Moment bounds for a linear trimer of face-sharing t₂g ions with 13 electrons

The cluster has nine orbitals and 13 electrons, with model parameters in eV:
- ions A, B and C: orbitals a, e and e′ at ε = 0, with a raised by 0.3; U = 5, J = 0.8
Each atom has Σ εᵢnᵢ + U Σ nᵢ↑nᵢ↓, plus Kanamori's (U − 5J/2)nᵢnⱼ − 2J Sᵢ·Sⱼ + J(c†ᵢ↑c†ᵢ↓cⱼ↓cⱼ↑ + h.c.) for each pair of its orbitals. The hopping −t Σσ (c†ᵢσ cⱼσ + h.c.) has t = 1.4 for A(a)–B(a) and B(a)–C(a); t = −0.35 for A(e)–B(e), A(e′)–B(e′), B(e)–C(e) and B(e′)–C(e′).

E(S) is this finite model's lowest energy with total spin S, measured from 74.1 eV, the rounded minimum without hopping. Do high-degree operators on single atoms or bilinears between atoms give the better lower bound?

Bounds are rounded outwards (lower ones down, upper ones up). Gaps and percentages come from the printed numbers.

Writing n(s) for n electrons with spin s, the interacting atoms have these lowest energies at and near their fillings:
- A, B and C: 3(1/2) at 10.446; 3(3/2) at 8.1; 4(0) at 21.370; 4(1) at 19.9; 5(1/2) at 34.3; 6(0) at 51.6

Without hopping, a lowest state has 4(1) on A, 4(1) on B and 5(1/2) on C, at 19.9 + 19.9 + 34.3. With it, numerical eigenvectors give E(1/2) ≤ −2.6192, E(3/2) ≤ −2.5528 and E(5/2) ≤ −2.0587. For certified lower bounds we minimize ⟨H⟩ over symmetric moments that make ⟨X†Y⟩ positive semidefinite for X and Y in one list for the whole cluster, in a state annihilated by Σnᵢ − 13, by the total Sᶻ − S and S⁺, and by operators that lead to an impossible sector. The list always has 1, c, c† and the bilinears within each atom.

One route adds the bilinears between atoms, which gives the D, Q and G conditions. The other makes each interacting atom's density matrix positive, and adds the spin-½ parts of its cubic operators c†cc and quintic ones c†c†ccc, with adjoints, in which just one orbital, a hopping one, appears an odd number of times. For example, with A's orbitals numbered in order, the commutator of c₁↑ with that atom's energy is 0.3c₁↑ + 5n₁↓c₁↑ + 2.6n₂↑c₁↑ + 3.4n₂↓c₁↑ − 0.8S⁻₂c₁↓ + 0.8c†₁↓c₂↓c₂↑ + 2.6n₃↑c₁↑ + 3.4n₃↓c₁↑ − 0.8S⁻₃c₁↓ + 0.8c†₁↓c₃↓c₃↑. Sets that were too large or didn't converge for S = 1/2 are left out.

constraints | moments for each S | seconds | E(1/2) ≥ | E(3/2) ≥ | E(5/2) ≥ | gap/|E(1/2)|
atomic density matrices | 227, 227, 227 | 1.1 | −5.070 | −4.844 | −2.670 | 94%
those + cubic | 529, 529, 529 | 3.2 | −3.415 | −3.144 | −2.257 | 30%
those + cubic + quintic | 3567, 3567, 3567 | 559 | −3.262 | −3.032 | −2.161 | 25%
DQG | 391, 391, 391 | 2.1 | −3.193 | −2.947 | −2.225 | 22%
DQG + atomic density matrices | 467, 467, 467 | 5.4 | −3.154 | −2.921 | −2.199 | 20%

For the doublet, which hopping takes down to −2.62 eV, the two routes do about equally well. The trial states put the quartet 66.4 meV above the doublet, but the best bracket on E(3/2) is 368.2 meV wide, so the table doesn't prove that order. These are some uncertified optimal moments for S = 1/2, each rounded on its own, where a hop is Σσ (c†c + h.c.).

mean of | first row | with cubic | DQG | last row | trial state, symmetrized
electrons in A(a) | 1.457 | 1.139 | 1.281 | 1.313 | 1.381
electrons in A(e) | 1.521 | 1.589 | 1.532 | 1.504 | 1.472
electrons in B(a) | 1.086 | 1.242 | 1.174 | 1.178 | 1.242
electrons in B(e) | 1.457 | 1.562 | 1.567 | 1.591 | 1.554
spin squared on A | 1.375 | 1.513 | 1.474 | 1.510 | 1.513
spin squared on B | 1.997 | 1.350 | 1.382 | 1.300 | 1.242
hop A(a)–B(a) | 1.409 | 1.130 | 1.073 | 1.125 | 1.118
hop A(e)–B(e) | −1.019 | −0.752 | −0.491 | −0.540 | −0.525
spin product of A and B | −0.876 | −0.598 | −0.540 | −0.499 | −0.364

Scaling every hopping changes the comparison as follows.

S | factor | E(S) ≤ | with cubic | gap | DQG | gap
1/2 | 0.25 | −0.2320 | −0.596 | 157% | −0.994 | 328%
1/2 | 0.5 | −0.8975 | −1.460 | 63% | −1.565 | 74%
1/2 | 2 | −6.9463 | −7.960 | 15% | −7.358 | 5.9%
1/2 | 4 | −16.7197 | −17.890 | 7.0% | −16.948 | 1.4%
3/2 | 0.25 | −0.2421 | −0.546 | 126% | −0.912 | 277%
3/2 | 0.5 | −0.8879 | −1.353 | 52% | −1.400 | 58%
3/2 | 2 | −6.7917 | −7.389 | 8.8% | −7.030 | 3.5%
3/2 | 4 | −16.1512 | −16.749 | 3.7% | −16.287 | 0.84%
5/2 | 0.25 | −0.2460 | −0.3364 | 37% | −0.794 | 223%
5/2 | 0.5 | −0.8246 | −0.951 | 15% | −1.100 | 33%
5/2 | 2 | −4.7223 | −5.049 | 6.9% | −4.852 | 2.7%
5/2 | 4 | −10.3837 | −10.801 | 4.0% | −10.488 | 1.0%